Weighted Anderson clusters for the spin-(3/2, 1) Heisenberg sawtooth chain with biquadratic exchange

Each cell n ∈ ℤ has spins aₙ and bₙ of lengths 3/2 and 1 (ħ = 1), and

H = Σₙ [aₙ·bₙ + bₙ·aₙ₊₁ + 0.5 aₙ·aₙ₊₁ − 0.5 [(aₙ·bₙ)² + (bₙ·aₙ₊₁)²] − 0.25 (aₙ·aₙ₊₁)²].

Bound the ground-state energy per cell, e, by sharing each coupling among its copies in a finite cluster, equally and then optimally.

Gaps come from the printed, rounded bounds.

If the translates of K add up to H, then e is at least K's lowest level. All bounds are verified and rounded outwards. On the consecutive sites a₁, b₁, a₂, equal shares give

K = a₁·b₁ + b₁·a₂ + (1/2) a₁·a₂ − (1/2) [(a₁·b₁)² + (b₁·a₂)²] − (1/4) (a₁·a₂)².

For total spin 2, with a₁ + b₁ of length ½, 3/2 or 5/2, the matrix is [[−505/64, 41√10/80, −9√35/40], [41√10/80, −313/64, 3√14/16], [−9√35/40, 3√14/16, −297/64]]. The sectors of K begin at −401/64 ≈ −6.266 for total spin 0 (1 multiplet), −9.006 for 1 (3), −9.104 for 2 (3), −153/64 ≈ −2.391 for 3 (2) and 39/64 ≈ 0.609 for 4 (1). So e ≥ −9.104.

On the consecutive sites a₁, b₁, a₂, b₂ (written a₁…b₂), equal shares give

K = (1/2) (a₁·b₁ + a₂·b₂ + a₁·a₂) + b₁·a₂ − (1/4) [(a₁·b₁)² + (a₂·b₂)² + (a₁·a₂)²] − (1/2) (b₁·a₂)².

The lowest sectors of K begin at −9.006 for total spin 0 (3 multiplets), −9.475 for 1 (7), −10.2201 for 2 (8) and −7.339 for 3 (6). So e ≥ −10.221.

The lowest multiplet has ⟨a₁·b₁⟩ = 1.32 and ⟨a₂·b₂⟩ = −1.64; ⟨(a₁·b₁)²⟩ = 2.36 and ⟨(a₂·b₂)²⟩ = 4.08. To first order, moving part of a positive coupling to a copy with a higher mean, or of a negative coupling to a copy with a lower mean, raises the level. Optimizing and rounding gives

K = 1.14 a₁·b₁ − 0.14 a₂·b₂ + b₁·a₂ + 0.5 a₁·a₂ − 0.32 (a₁·b₁)² − 0.18 (a₂·b₂)² − 0.5 (b₁·a₂)² − 0.25 (a₁·a₂)².

The lowest sectors of K begin at −9.006 for total spin 0, −9.077 for 1, −8.862 for 2 and −9.044 for 3. So e ≥ −9.077. This cluster's −9.075 in the table below uses the shares before rounding.

Matrix-product states of bond dimension χ give e ≤ −8.258 (χ = 2), −8.761 (χ = 4), −8.803 (χ = 8) and −8.809 (χ = 16 to 48). For 7 of the 11 clusters tried, picked by their results, the table has the lower bound with equal shares, that level's total spin, and the bound with optimized shares. A gap is the distance to −8.809 as a fraction of that bound's depth below the infinite-temperature energy of −235/64.

cluster | spins | states | equal shares | total spin | gap | optimized | gap | time
a₁b₁a₂ | 3 | 48 | −9.104 | 2 | 5.7% | −9.104 | 5.7% | 0.01 s
a₁…b₂ | 4 | 144 | −10.221 | 2 | 27% | −9.075 | 5.2% | 0.03 s
a₁…a₃ | 5 | 576 | −8.980 | 5/2 | 3.3% | −8.923 | 2.2% | 0.06 s
a₁…b₃ | 6 | 1728 | −9.635 | 3/2 | 16% | −8.912 | 2.0% | 0.2 s
b₁…b₄ | 7 | 5184 | −9.729 | ½ | 18% | −8.908 | 1.9% | 1 s
a₁…a₄ | 7 | 6912 | −8.926 | 3 | 2.3% | −8.868 | 1.1% | 0.8 s
a₁…b₄ | 8 | 20736 | −9.382 | 1 | 11% | −8.864 | 1.1% | 8 s

So −8.864 ≤ e ≤ −8.809. The lower bound comes from the row a₁…b₄, by a separate certificate that is not printed. Optimized, a₁…a₃ already beats the −8.926 of seven spins with equal shares. On a₁…b₃ optimizing gains 0.723. With the rest kept equal, reweighting aₙ·bₙ and bₙ·aₙ₊₁ alone recovers 95% of the unrounded gain; aₙ·aₙ₊₁ alone, 17%; (aₙ·bₙ)² and (bₙ·aₙ₊₁)² alone, 67%; (aₙ·aₙ₊₁)² alone, 19% (separate gains need not add up).

On a₁…b₄, the rounded shares below, listed from left to right, prove e ≥ −8.878. This cluster's −8.864 in the table above uses the shares before rounding. At the optimum, some state of the lowest level gives all copies of a term one mean. The means are uncertified.

term | copies' means at equal shares | new shares | common mean at the optimum | trial state
aₙ·bₙ | 0.98, 0.18, −1.40, −2.31 | 0.39, 0.44, 0.19, −0.02 | −1.821 | −1.805
bₙ·aₙ₊₁ | −1.92, −2.38, −2.09 | 0.18, 0.39, 0.43 | −1.816 | −1.805
aₙ·aₙ₊₁ | −2.66, −0.69, 1.25 | 0.16, 0.17, 0.17 | 1.685 | 1.631
(aₙ·bₙ)² | 2.73, 2.79, 3.85, 5.60 | −0.03, −0.19, −0.25, −0.03 | 4.832 | 4.796
(bₙ·aₙ₊₁)² | 5.39, 5.99, 5.01 | −0.23, −0.23, −0.04 | 4.831 | 4.796
(aₙ·aₙ₊₁)² | 9.39, 5.95, 4.56 | −0.05, −0.13, −0.07 | 4.949 | 4.878

Periodic rings have the uncertified energies per cell −8.8576 for 3 cells (inside [−8.864, −8.809]) and −8.8222 for 4 (inside).

With coupling J on (aₙ·aₙ₊₁)², the cluster a₁…b₂ has these rounded best shares. The upper bounds use χ ≤ 16.

J | equal-share bound | shares of aₙ·bₙ | (aₙ·bₙ)² | e ≥ | e ≤
−0.125 | −9.181 | 1.1, −0.1 | −0.4, −0.1 | −8.492 | −8.205
−0.375 | −11.443 | 1, 0 | −0.25, −0.25 | −10.359 | −9.425
−0.5 | −12.817 | 1, 0 | −0.5, 0 | −11.90625 | −10.277
−0.75 | −15.862 | 1, 0 | −0.25, −0.25 | −15.228 | −12.257